Hydrogen in an octant of a ball with a harmonic potential: local-energy bounds

In atomic units, H = −½∇² − 1/r + 0.005r² acts in the 3D continuum region r < 4, 0 < θ < π/2, 0 < φ < π/2, with ψ = 0 at r = 4 and ψ = 0 on the flat part of the boundary. Bound E, the lowest level with the angular factor sin²θ cos θ sin 2φ, from both sides. Levels are counted within that sector.

Bounds, including intermediate ones, are rounded outwards (lower ones down, upper ones up). Gaps and shortfalls come from the printed numbers.

The term 0.005r² is at least 0. Removing the wall at r = 4 lowers every level, to the Coulomb level n = 3 + 1 = 4, so E ≥ −1²/(2·4²) = −0.03125. A share 0.14 of the kinetic energy holds −1/r above its level n = 4, −0.03125/0.14. The other 0.86 sees the empty cavity, whose lowest level exceeds 1.525, so E ≥ 0.86·1.525 − 0.03125/0.14 ≥ 1.088. The tangent 1/r ≤ (13/8)/r² + 2/13 turns the empty cavity's Bessel order 7/2 into 3. That function's first positive zero exceeds 6.38, so E ≥ 6.38²/32 − 2/13 ≥ 1.118.

The angular factor is an eigenfunction of the angular Laplacian with eigenvalue −12. Put r = 4x and write the radial function as r³ f(x). On 0 < x < 1,
  Hf = [−25x f″ − 200f′ − (200 − 64x³)f]/(800x).
The boundary condition is f(1) = 0. If f > 0 inside, E lies between the extremes of the local energy e = Hf/f (Barta). For e to stay finite, f needs f′(0) = −f(0) (the cusp) and f″(1) = −8f′(1).

For f = a₀ + a₁x + a₂x² + a₃x³ that means a₀ + a₁ = 0, a₀ + a₁ + a₂ + a₃ = 0 and 4a₁ + 9a₂ + 15a₃ = 0, so f = 3 − 3x − 2x² + 2x³ = (1 − x)(3 − 2x²). Then e = (375 + 100x + 48x² − 32x⁴)/(600 − 400x²), which is least at x = 0 and greatest at x = 1, so 0.625 ≤ E ≤ 2.455.

Degree 4 allows:
  f = (1 − x)(5 − 8x² + 4x³) = 5 − 5x − 8x² + 12x³ − 4x⁴,
  f′ = −5 − 16x + 36x² − 16x³,
  f″ = −16 + 72x − 48x²,
  800x·Hf = 4600x − 7400x² + 2320x³ + 480x⁴ − 512x⁵ + 768x⁶ − 256x⁷,
  e = (575 − 350x − 60x² − 64x⁴ + 32x⁵)/(500 − 800x² + 400x³).
Expand both polynomials in x^j(1 − x)^(5 − j):
j | numerator | denominator | ratio
0 | 575 | 500 | 1.150
1 | 2525 | 2500 | 1.010
2 | 4290 | 4200 | 1.021
3 | 3470 | 3000 | 1.157
4 | 1231 | 900 | 1.368
5 | 133 | 100 | 1.330
The denominators are positive, so f has no other zero and e is a weighted mean of the ratios. Rows 1 and 4 prove 1.010 ≤ E ≤ 1.368. Subdivision sharpens that to 1.057 ≤ E ≤ 1.335, with e least near x = 0.30.

Degree 9 does better:
  f = (1 − x)(293 − 485x² + 17x³ + 334x⁴ + 60x⁵ − 304x⁶ + 161x⁷ − 27x⁸) = 293 − 293x − 485x² + 502x³ + 317x⁴ − 274x⁵ − 364x⁶ + 465x⁷ − 188x⁸ + 27x⁹,
  f′ = −293 − 970x + 1506x² + 1268x³ − 1370x⁴ − 2184x⁵ + 3255x⁶ − 1504x⁷ + 243x⁸,
  f″ = −970 + 3012x + 3804x² − 5480x³ − 10920x⁴ + 19530x⁵ − 10528x⁶ + 1944x⁷,
  800x·Hf = 276850x − 279500x² − 430348x³ + 328848x⁴ + 733560x⁵ − 1034322x⁶ + 491288x⁷ − 77136x⁸ − 28696x⁹ + 29760x¹⁰ − 12032x¹¹ + 1728x¹²,
  e = (138425 − 1325x − 216499x² − 52075x³ + 314705x⁴ − 202456x⁵ + 43188x⁶ + 4620x⁷ − 9728x⁸ + 5152x⁹ − 864x¹⁰)/(117200 − 194000x² + 6800x³ + 133600x⁴ + 24000x⁵ − 121600x⁶ + 64400x⁷ − 10800x⁸).
Expand both polynomials in x^j(1 − x)^(10 − j):
j | numerator | denominator | ratio
0 | 138425 | 117200 | 1.18110
1 | 1382925 | 1172000 | 1.17997
2 | 6000701 | 5080000 | 1.18124
3 | 14779233 | 12518800 | 1.18056
4 | 22846158 | 19361200 | 1.18000
5 | 23184405 | 19638800 | 1.18054
6 | 15676228 | 13272400 | 1.18111
7 | 7000043 | 5928000 | 1.18084
8 | 1985153 | 1681600 | 1.18051
9 | 324066 | 274400 | 1.18100
10 | 23143 | 19600 | 1.18077
Rows 1 and 2, rounded outwards, prove 1.17997 ≤ E ≤ 1.18125. Subdivision sharpens that to 1.18053 ≤ E ≤ 1.18111, with e least near x = 0.42.

The next level in the sector is Δ ≈ 1.77 higher. Polynomials fitted to flatten e about a numerical solution's energy, checked exactly, give:
degree | lower | upper | gap/Δ | seconds
5 | 1.10 | 1.25 | 0.085 | 0.008
7 | 1.1780 | 1.1833 | 0.0030 | 0.01
9 | 1.18065 | 1.18077 | 6.8e-5 | 0.01
11 | 1.1807096 | 1.1807111 | 8.5e-7 | 0.02

At E ≈ 1.1807 the eigenfunction's series begins 1 − x − 1.65x² + 1.70x³ + 1.17x⁴ − 1.27x⁵, and f/293 begins 1 − x − 1.66x² + 1.71x³ + 1.08x⁴ − 0.935x⁵. The printed f of degree 9 has ⟨r⟩ ≈ 2.691, against 2.691 for the eigenfunction (both uncertified). Its bounds are 3.3e-4 Δ apart, while its mean energy is only 2.1e-9 Δ above E (from unrounded values). The comparison bounds fall short of the best upper bound by 0.68 Δ (free atom), 0.052 Δ (shared kinetic energy) and 0.035 Δ (inverse-square tangent).

The sector's lowest level of H + g/r is concave in g, with slope ⟨1/r⟩. Local-energy bounds put it above 1.219500 at g = 0.1, above 1.141830 at g = −0.1 and below 1.180711 at g = 0. The two chords give 0.38789 ≤ ⟨1/r⟩ ≤ 0.38881.